Squares of differential operators for a position-dependent mass

(a) On the line, with p = −i d/dx, let H = px²p + p² + 6x² − 3x. Enclose E₀, the infimum of ⟨H⟩.
(b) As in (a), with H = 2px²p + p² + 6x² − 3x.

Bounds are rounded outwards (lower ones down, upper ones up). Gaps and percentages come from the rounded numbers as printed.

(a) H is real, so take ψ real. Products are reduced by parts: ∫fψψ′ = −½∫f′ψ².

The squares
  ‖xψ′‖² = ⟨px²p⟩
  ‖ψ′ + (12/5)xψ − (3/5)ψ‖² = ⟨p² + (144/25)x² − (72/25)x − 51/25⟩
  (6/25)‖xψ − (1/4)ψ‖² = ⟨(6/25)x² − (3/25)x + 3/200⟩
add up to ⟨H − 81/40⟩, so E₀ ≥ 81/40 > 2.02.

Mixing xψ′ into the squares does better:
  ‖xψ′ + (1/2)xψ + (1/2)ψ‖² = ⟨px²p + (1/4)x² − (1/2)x − 1/4⟩
  ‖ψ′ + (7/3)xψ − (1/2)ψ‖² = ⟨p² + (49/9)x² − (7/3)x − 25/12⟩
  (11/36)‖xψ − (3/11)ψ‖² = ⟨(11/36)x² − (1/6)x + 1/44⟩
These add up to ⟨H − 305/132⟩, so E₀ ≥ 305/132 > 2.31.

The state e^(−5(x − 1/4)²/4) has ⟨px²p⟩ = 53/64, ⟨p²⟩ = 5/4, ⟨x²⟩ = 21/80 and ⟨x⟩ = 1/4, so E₀ ≤ 53/64 + 5/4 + 63/40 − 3/4 = 929/320 < 2.91.

So 2.31 ≤ E₀ ≤ 2.91, a gap of 22% of the height above the least value of H's Weyl symbol (2.70). Numerically (uncertified) E₀ ≈ 2.821. On the same scale the lower bounds 2.02 and 2.31 miss it by 30% and 19%, and the upper by 3.3%.

(b) The squares
  2‖xψ′‖² = ⟨2px²p⟩
  ‖ψ′ + (12/5)xψ − (3/5)ψ‖² = ⟨p² + (144/25)x² − (72/25)x − 51/25⟩
  (6/25)‖xψ − (1/4)ψ‖² = ⟨(6/25)x² − (3/25)x + 3/200⟩
add up to ⟨H − 81/40⟩, so E₀ ≥ 81/40 > 2.02.

Mixing xψ′ into the squares does better:
  2‖xψ′ + (9/20)xψ + (2/5)ψ‖² = ⟨2px²p + (81/200)x² − (27/25)x − 12/25⟩
  ‖ψ′ + (23/10)xψ − (2/5)ψ‖² = ⟨p² + (529/100)x² − (46/25)x − 107/50⟩
  (61/200)‖xψ − (8/61)ψ‖² = ⟨(61/200)x² − (2/25)x + 8/1525⟩
These add up to ⟨H − 319/122⟩, so E₀ ≥ 319/122 > 2.61.

The state e^(−5(x − 1/4)²/4) has ⟨px²p⟩ = 53/64, ⟨p²⟩ = 5/4, ⟨x²⟩ = 21/80 and ⟨x⟩ = 1/4, so E₀ ≤ 53/32 + 5/4 + 63/40 − 3/4 = 597/160 < 3.74.

So 2.61 ≤ E₀ ≤ 3.74, a gap of 40% of the height above the least value of H's Weyl symbol (2.86). Numerically (uncertified) E₀ ≈ 3.482. On the same scale the lower bounds 2.02 and 2.61 miss it by 51% and 30%, and the upper by 9.0%.